Pairing of 7 active spin-½ fermions in an evenly spaced ladder of 6-fold levels: quasi-spin bounds

The model keeps six levels at ε = 0, 1, 2, 3, 4, 5 (in model units), with room for 3, 3, 3, 3, 3, 3 time-reversed pairs. Of the 7 spin-½ fermions, one in level 5 stays unpaired (seniority 1), and its fixed energy 4 is left out. With p_j pairs in level j, and S₊ = Σ S_j₊ creating a pair in any state,
H = 2 p₂ + 4 p₃ + 6 p₄ + 8 p₅ + 10 p₆ − G S₊S₋, G = 0.8.
Bound the lowest energy E in this sector.

Bounds are rounded outwards (lower ones down, upper ones up), and the terms that go into them to the safe side. Gaps come from the printed numbers, unless stated otherwise.

Blocking leaves Ω = 3, 3, 3, 3, 2, 3 places for 3 pairs. The levels are quasi-spins 3/2, 3/2, 3/2, 3/2, 1, 3/2, with S_j₊S_j₋ = p_j(Ω_j − p_j + 1). The Fermi sea p = (3, 0, 0, 0, 0, 0) gives E ≤ 0 − 0.8·(3·1) = −2.4. The total quasi-spin is ≤ 17/2, so its Casimir gives S₊S₋ ≤ 3·15 = 45 and E ≥ 0 − 0.8·45 = −36. The state φ that attains 45 fills each level to 3/17, and has energy (3/17)·82 − 36 ≤ −21.52.

Cauchy–Schwarz. With weights w = 0.25, 0.207, 0.176, 0.154, 0.091, 0.122 of sum 1, S₊S₋ ≤ Σ S_j₊S_j₋/w_j, so H ≥ Σ f_j(p_j) with convex f_j:
f₁ = −(0.8/0.25) p(4 − p), increments −9.60, −3.20, 3.20
f₂ = 2 p − (0.8/0.207) p(4 − p), increments −9.59, −1.86, 5.86
f₃ = 4 p − (0.8/0.176) p(4 − p), increments −9.64, −0.55, 8.55
f₄ = 6 p − (0.8/0.154) p(4 − p), increments −9.58, 0.81, 11.19
f₅ = 8 p − (0.8/0.091) p(3 − p), increments −9.58, 8.00
f₆ = 10 p − (0.8/0.122) p(4 − p), increments −9.67, 3.44, 16.56
The 3 smallest increments end at −9.60 (next: −9.59) and give p = (1, 0, 1, 0, 0, 1), so E ≥ −9.6 + 0 − 9.637 + 0 + 0 − 9.673 ≥ −28.91.

Cooper pairs as bosons. Since p_j ≥ S_j₊S_j₋/Ω_j, Cauchy–Schwarz shows that each pair has at least the energy z, for any z < 0 with G Σ Ω_j/(2ε_j − z) ≤ 1. At z = −9.608 that sum is 0.8·(3/9.608 + 3/11.608 + 3/13.608 + 3/15.608 + 2/17.608 + 3/19.608) < 1, so E ≥ 3·(−9.608) ≥ −28.83.

Two-level pieces. Write H as a sum of five pieces, each with one step of the spectrum and a share of G, so that E is at least the sum of their minima. With q pairs above level k, a piece is tridiagonal in q, for two quasi-spins that Perron–Frobenius makes maximal.
k | piece | quasi-spins | q | lowest ≥
1 | 2 q − 0.2 S₊S₋ | 3/2, 7 | 0 to 3 | −4.641
2 | 2 q − 0.208 S₊S₋ | 3, 11/2 | 0 to 3 | −6.215
3 | 2 q − 0.184 S₊S₋ | 9/2, 4 | 0 to 3 | −6.230
4 | 2 q − 0.128 S₊S₋ | 6, 5/2 | 0 to 3 | −4.723
5 | 2 q − 0.08 S₊S₋ | 7, 3/2 | 0 to 3 | −3.137
Piece 1 has diagonal (−0.6, −1.6, −1.8, −1.2) and off-diagonal −0.2·(√42, √104, √108). Shifted by 4.641, its pivots are 4.04, 2.63, 1.26, 0.0026 > 0.
Piece 2 has diagonal (−2.496, −2.368, −1.408, 0.384) and off-diagonal −0.208·(√132, √200, √162). Shifted by 6.215, its pivots are 3.72, 2.31, 1.06, 0.0086 > 0.
Piece 3 has diagonal (−3.864, −2.416, −0.232, 2.688) and off-diagonal −0.184·(√168, √224, √162). Shifted by 6.230, its pivots are 2.37, 1.41, 0.620, 0.065 > 0.
Summing all five, E ≥ −24.95.

Barta. No off-diagonal element of H is positive, so E is at least the least local energy Hψ/ψ of any ψ > 0. With the amplitude Π x_j^p_j on each placement of the 3 pairs, Hψ/ψ = Σ 2ε_j p_j − G[3 + (Σ p_j/x_j)(Σ (Ω_j − p_j) x_j)]. For x = 1, 0.8277, 0.706, 0.6155, 0.5453, 0.49, the five lowest of the 55 fillings p and the highest are
(0, 0, 0, 3, 0, 0): 18 − 0.8·(3 + 4.8741·10.1617) ≥ −24.024
(0, 0, 3, 0, 0, 0): 12 − 0.8·(3 + 4.2493·9.8902) ≥ −24.022
(0, 0, 0, 0, 2, 1): 26 − 0.8·(3 + 5.708523·10.4276) ≥ −24.021
(3, 0, 0, 0, 0, 0): 0 − 0.8·(3 + 3·9.0082) ≥ −24.020
(0, 3, 0, 0, 0, 0): 6 − 0.8·(3 + 3.624502·9.5251) ≥ −24.019
(1, 0, 0, 0, 0, 2): 20 − 0.8·(3 + 5.08164·10.0282) ≥ −23.168
So E ≥ −24.024.

The projected BCS state (S₁₊ + 0.84 S₂₊ + 0.71 S₃₊ + 0.62 S₄₊ + 0.54 S₅₊ + 0.49 S₆₊)³|blocked⟩/3! has a squared norm of about 99.1, the t³ coefficient of (1 + t)³ (1 + 0.7056 t)³ (1 + 0.5041 t)³ (1 + 0.3844 t)³ (1 + 0.2916 t)² (1 + 0.2401 t)³. It has ⟨p⟩ ≈ 0.913, 0.691, 0.518, 0.406, 0.210, 0.263 and, from unrounded values, Σ 2ε_j⟨p_j⟩ ≤ 10.19397 and ⟨S₊S₋⟩ ≥ 42.39918, so E ≤ 10.19397 − 0.8·42.39918 ≤ −23.7253. Barta's least and greatest local energies Hψ/ψ for a converged ψ > 0 (55 components, 20 ms) give −23.7272 ≤ E ≤ −23.7271, with ⟨p⟩ ≈ 0.914, 0.688, 0.523, 0.405, 0.213, 0.258. That upper bound is a gain of 21.3271 on the sea, of which this projected state misses 0.0084%.

The column G = 0.8 gives the gap from each lower bound above to −23.7271, as a share of that gain. The other two use their own gains, and retuned, unrounded bounds.
method | G = 0.2 | G = 0.8 | G = 3.2 | time
Casimir | 645% | 58% | 12% | <1 ms
Cauchy–Schwarz | 51% | 24% | 16% | 50 ms
bosons | 158% | 24% | 7.7% | 0.2 s
two-level pieces | 110% | 5.7% | 0.30% | 90 ms
Barta | 51% | 1.4% | 0.065% | 30 ms